Glauber dynamics of a lattice gas on the stack of kagome layers

Every site of the stack of kagome layers (each site has 4 in-plane bonds and 2 interlayer bonds) has a particle (●) or none (○). A configuration's weight has a factor 1/3 per in-plane bond with both ends occupied, 0 per interlayer bond with both ends occupied and 1/5 per particle. At rate 1 each site is redrawn given the rest. Bound the generator's least nonzero decay rate Δ, for all large periodic systems whose sides are multiples of 6 cells.

All bounds and ranges are rounded outwards (lower limits down, upper ones up). The percentage width comes from the printed bounds.

Dobrushin's bound. A one-site difference between two coupled copies heals at rate 1. It spreads to a neighbour no faster than its influence, the total variation by which it changes that neighbour's law. So Δ ≥ 1 − Σ influence. Throughout, outside neighbours are treated as independent, even if shared or adjacent, which only adds cases. A site's law, as one neighbour (the partner) changes, with one row for each value of its odds:
other neighbours | odds ●:○ without the partner | P(●) if the partner is ●, ○ | influence
in-plane bond:
in-plane ●●●, interlayer ●● | 0:1 | 0, 0 | 0
in-plane ●●●, interlayer ○○ | 1:135 | 1/406, 1/136 | 135/27608
in-plane ●●○, interlayer ○○ | 1:45 | 1/136, 1/46 | 45/3128
in-plane ●○○, interlayer ○○ | 1:15 | 1/46, 1/16 | 15/368
in-plane ○○○, interlayer ○○ | 1:5 | 1/16, 1/6 | 5/48
interlayer bond:
in-plane ●●●●, interlayer ● | 0:1 | 0, 0 | 0
in-plane ●●●●, interlayer ○ | 1:405 | 0, 1/406 | 1/406
in-plane ●●●○, interlayer ○ | 1:135 | 0, 1/136 | 1/136
in-plane ●●○○, interlayer ○ | 1:45 | 0, 1/46 | 1/46
in-plane ●○○○, interlayer ○ | 1:15 | 0, 1/16 | 1/16
in-plane ○○○○, interlayer ○ | 1:5 | 0, 1/6 | 1/6
Here 1 − (4·5/48 + 2·1/6) gives Δ ≥ 1/4.

Pairs. Minus the generator is a sum H of projectors hₓ = 1 − (conditional average over site x), which commute unless adjacent, so H² ≥ H + Σ{h,h′} over bonds. Also {h,h′} ≥ −c(h + h′), with c the two sites' maximal correlation given the rest. The largest distinct values:
bond | their odds without each other | joint weights | c²
in-plane | 1:5, 1:5 | [[1,15], [15,75]] | 150²/(16·90·16·90) = 25/2304
interlayer | 1:5, 1:5 | [[0,1], [1,5]] | 1²/(1·6·1·6) = 1/36
So the largest c on each bond equals the largest influence, and this gains nothing on Dobrushin.

The coefficient of h may depend on the other sites, which h leaves alone. An exact check shows {h,h′} + ah + a′h′ ≥ 0 with these a, listed by the site's odds without its partner, for partner ●, ○ (a dash where h vanishes):
interlayer bond: 1:405 → –, 0.11; 1:135 → –, 0.01; 1:45 → –, 0.03; 1:15 → –, 0.07; 1:5 → –, 0.17
in-plane bond: 1:135 → 0.11, 0.01; 1:45 → 0.22, 0.02; 1:15 → 0.3, 0.04; 1:5 → 0.43, 0.09
Over its bonds, a site's a add up to 2·0.11 + 4·0.11 = 0.66 amid in-plane ●●●●, interlayer ○○; 2·0.01 + 0.01 + 3·0.22 = 0.69 amid in-plane ●●●○, interlayer ○○; 2·0.03 + 2·0.02 + 2·0.3 = 0.7 amid in-plane ●●○○, interlayer ○○; 2·0.07 + 3·0.04 + 0.43 = 0.69 amid in-plane ●○○○, interlayer ○○; 2·0.17 + 4·0.09 = 0.7 amid in-plane ○○○○, interlayer ○○. The largest possible sum is 0.7, so Δ ≥ 0.3.

Clusters. A semidefinite program shares the products in H² among the bonds and the connected sets of k sites, so that each set's Σb{h,h′} + Σah is ≥ 0 for every boundary. Then Δ ≥ 1 − Σa, summed over the sets that contain a site.
k | shapes | boundary cases | Δ ≥ (each a constant) | Δ ≥ (each a depends on the neighbours) | unknowns in the latter | seconds
2 | 2 | 34 | 0.249 | 0.346 | 13 | 0.03
3 | 4 | 366 | 0.485 | 0.518 | 78 | 0.3
Without the positive products of non-neighbours, k = 3 gives 0.494.

Upper bound. Δ ≤ ⟨H²⟩/⟨H⟩ for any test function. Take Σεₓuₓ, with u = 1, 0 on ●, ○ and ε having phases in multiples of π/3 whose differences have mean cosine −1/2 on in-plane bonds and −1 on interlayer bonds (averaging over the pattern's symmetric images gives every such bond that mean). With dₓ = hₓuₓ, the ratio is 1 + 2Σ_bonds Re(ε*ε′)⟨dd′⟩/Σ_sites |ε|²⟨d²⟩. Each average lies between its extremes over all boundary conditions of a surrounding patch:
patch | ⟨d²⟩ | ⟨dd′⟩ in-plane | ⟨dd′⟩ interlayer | Δ ≤
12 sites (0.04 s) | 0.07 to 0.137 | 0.0043 to 0.0133 | 0.0074 to 0.0199 | 0.830
14 sites (0.06 s) | 0.07 to 0.136 | 0.0043 to 0.0131 | 0.0074 to 0.0195 | 0.828
20 sites (1 s) | 0.07 to 0.122 | 0.0043 to 0.0128 | 0.0074 to 0.0184 | 0.809
Per cell, the last is 1 + (−6·0.0043 − 6·0.0074)/(3·0.122). So 0.518 ≤ Δ ≤ 0.809, a width of 36% of the upper bound.